Anticommuting sets for the transverse-field Ising model on an infinite decorated chain of three sites per cell

Each site has a spin ½ with Pauli matrices X, Y, Z, and a string is a product of these. H is the sum of h over all shifts of the site numbers by multiples of 3. Enclose the ground-state energy per cell, e₀, for
  (a) h = −2Z₁Z₃ − Z₁Z₅ − 2Z₂Z₃ − Z₂Z₆ − 2Z₃Z₄ − 4X₁ − 3X₂ − 2X₃
  (b) h = −Z₁Z₃ − Z₁Z₅ − Z₂Z₃ − Z₂Z₆ − Z₃Z₄ − 2X₁ − 2X₂ − 2X₃
  (c) h = −Z₁Z₃ − Z₁Z₅ − Z₂Z₃ − Z₂Z₆ − 3Z₃Z₄ − 5X₁ − 5X₂ − 2X₃

Bounds are rounded outwards (lower ones down, upper ones up). Percentages come from the rounded numbers as printed.

(a) Giving each term its own lowest eigenvalue, e₀ ≥ −17. After averaging the state over shifts, a string and its shifts have the same mean. These terms anticommute:
  Z₁Z₃ with X₁, X₃
  Z₁Z₅ with X₁, X₅
  Z₂Z₃ with X₂, X₃
  Z₂Z₆ with X₂, X₆
  Z₃Z₄ with X₃, X₄
A sum Σ aP of mutually anticommuting strings squares to Σ a², so it is at least −√(Σ a²). Splitting the terms into such groups,
  −4X₁ − 2Z₁Z₃ ≥ −√(16 + 4) = −2√5
  −3X₂ − 2Z₂Z₃ ≥ −√(9 + 4) = −√13
  −2X₃ − 2Z₃Z₄ ≥ −√(4 + 4) = −2√2
  −Z₁Z₅ − Z₂Z₆ ≥ −2 (term by term)
and e₀ ≥ −2 − 2√2 − 2√5 − √13 ≥ −12.9062.

Putting a = ⟨P⟩ gives Σ⟨P⟩² ≤ 1 on any such set. These inequalities can be added with weights, even where the sets overlap. The weighted sets
  6 × {Z₁Z₃, X₁}
  5 × {Z₂Z₃, X₂}
  1 × {Z₂Z₃, X₃}
  4 × {Z₃Z₄, X₃}
  2 × {Z₃Z₄, X₄}
  3 × {Z₁Z₅, X₁}
  3 × {Z₂Z₆, X₂}
add up to 6⟨Z₁Z₃⟩² + 3⟨Z₁Z₅⟩² + 6⟨Z₂Z₃⟩² + 3⟨Z₂Z₆⟩² + 6⟨Z₃Z₄⟩² + 11⟨X₁⟩² + 8⟨X₂⟩² + 5⟨X₃⟩² ≤ 24. By Cauchy–Schwarz, with each squared coupling divided by its coefficient in that sum,
  ⟨h⟩² ≤ 24·(4/6 + 1/3 + 4/6 + 1/3 + 4/6 + 16/11 + 9/8 + 4/5) = 7981/55,
so e₀ ≥ −12.0462.

For an upper bound, take these blocks side by side (unnormalized, with Z = 1 on ↑), repeated every three sites:
  5|↑⟩ + 2|↓⟩ on site 1, with ⟨X₁⟩ = 20/29, ⟨Z₁⟩ = 21/29
  3|↑⟩ + |↓⟩ on site 2, with ⟨X₂⟩ = 3/5, ⟨Z₂⟩ = 4/5
  5|↑⟩ + |↓⟩ on site 3, with ⟨X₃⟩ = 5/13, ⟨Z₃⟩ = 12/13
A term's mean is the product of its parts' means in the blocks. This gives ⟨h⟩ = −2·(21/29)·(12/13) − (21/29)·(4/5) − 2·(4/5)·(12/13) − (4/5)·(12/13) − 2·(12/13)·(21/29) − 4·(20/29) − 3·(3/5) − 2·(5/13) ≤ −10.7962.

Hence −12.0462 ≤ e₀ ≤ −10.7962, a gap of 12% of the trial energy's depth below the spectrum's mean (at 0). A ring of 12 sites gives −10.899 (uncertified).

(b) Term by term, e₀ ≥ −11. Grouping the terms,
  −2X₁ − Z₁Z₃ ≥ −√(4 + 1) = −√5
  −2X₂ − Z₂Z₃ ≥ −√(4 + 1) = −√5
  −2X₃ − Z₃Z₄ ≥ −√(4 + 1) = −√5
  −Z₁Z₅ − Z₂Z₆ ≥ −2 (term by term)
and e₀ ≥ −2 − 3√5 ≥ −8.7083.

The weighted sets
  2 × {Z₁Z₃, X₁}
  1 × {Z₁Z₃, X₃}
  2 × {Z₂Z₃, X₂}
  1 × {Z₂Z₃, X₃}
  3 × {Z₃Z₄, X₃}
  3 × {Z₁Z₅, X₁}
  3 × {Z₂Z₆, X₂}
add up to 3⟨Z₁Z₃⟩² + 3⟨Z₁Z₅⟩² + 3⟨Z₂Z₃⟩² + 3⟨Z₂Z₆⟩² + 3⟨Z₃Z₄⟩² + 5⟨X₁⟩² + 5⟨X₂⟩² + 5⟨X₃⟩² ≤ 15. By Cauchy–Schwarz,
  ⟨h⟩² ≤ 15·(1/3 + 1/3 + 1/3 + 1/3 + 1/3 + 4/5 + 4/5 + 4/5) = 61,
so e₀ ≥ −√61 ≥ −7.8103.

For an upper bound, take these blocks side by side, repeated every three sites:
  |↑⟩ + 3|↓⟩ on site 1, with ⟨X₁⟩ = 3/5, ⟨Z₁⟩ = −4/5
  |↑↑⟩ + 2|↑↓⟩ + 2|↓↑⟩ + 6|↓↓⟩ on sites 2 and 3, with ⟨X₂⟩ = ⟨X₃⟩ = 28/45, ⟨Z₂⟩ = ⟨Z₃⟩ = −7/9, ⟨Z₂Z₃⟩ = 29/45
This gives ⟨h⟩ = −(−4/5)·(−7/9) − (−4/5)·(−7/9) − 29/45 − (−7/9)·(−7/9) − (−7/9)·(−4/5) − 2·(3/5) − 2·(28/45) − 2·(28/45) = −2756/405 ≤ −6.8049.

Hence −7.8103 ≤ e₀ ≤ −6.8049, a gap of 15% of the trial energy's depth below the spectrum's mean (at 0). A ring of 12 sites gives −6.927.

(c) Term by term, e₀ ≥ −19. Grouping the terms,
  −5X₂ − Z₂Z₃ ≥ −√(25 + 1) = −√26
  −2X₃ − Z₁Z₃ ≥ −√(4 + 1) = −√5
  −5X₄ − 3Z₃Z₄ ≥ −√(25 + 9) = −√34
  −Z₁Z₅ − Z₂Z₆ ≥ −2 (term by term)
and e₀ ≥ −2 − √5 − √26 − √34 ≥ −15.1661.

The weighted sets
  1 × {Z₁Z₃, X₁}
  1 × {Z₂Z₃, X₂}
  1 × {Z₃Z₄, X₃}
  2 × {Z₃Z₄, X₄}
  1 × {Z₁Z₅, X₅}
  1 × {Z₂Z₆, X₂}
add up to ⟨Z₁Z₃⟩² + ⟨Z₁Z₅⟩² + ⟨Z₂Z₃⟩² + ⟨Z₂Z₆⟩² + 3⟨Z₃Z₄⟩² + 3⟨X₁⟩² + 3⟨X₂⟩² + ⟨X₃⟩² ≤ 7. By Cauchy–Schwarz,
  ⟨h⟩² ≤ 7·(1 + 1 + 1 + 1 + 9/3 + 25/3 + 25/3 + 4) = 581/3,
so e₀ ≥ −13.9165.

For an upper bound, take these blocks side by side, repeated every three sites:
  3|↑⟩ + 2|↓⟩ on site 2, with ⟨X₂⟩ = 12/13, ⟨Z₂⟩ = 5/13
  6|↑↑⟩ + 3|↑↓⟩ + 2|↓↑⟩ + 2|↓↓⟩ on sites 3 and 4, with ⟨X₃⟩ = 36/53, ⟨Z₃⟩ = 37/53, ⟨X₄⟩ = 44/53, ⟨Z₄⟩ = ⟨Z₃Z₄⟩ = 27/53
This gives ⟨h⟩ = −(27/53)·(37/53) − (27/53)·(5/13) − (5/13)·(37/53) − (5/13)·(37/53) − 3·(27/53) − 5·(44/53) − 5·(12/13) − 2·(36/53) ≤ −12.7417.

Hence −13.9165 ≤ e₀ ≤ −12.7417, a gap of 9.2% of the trial energy's depth below the spectrum's mean (at 0). A ring of 12 sites gives −12.998.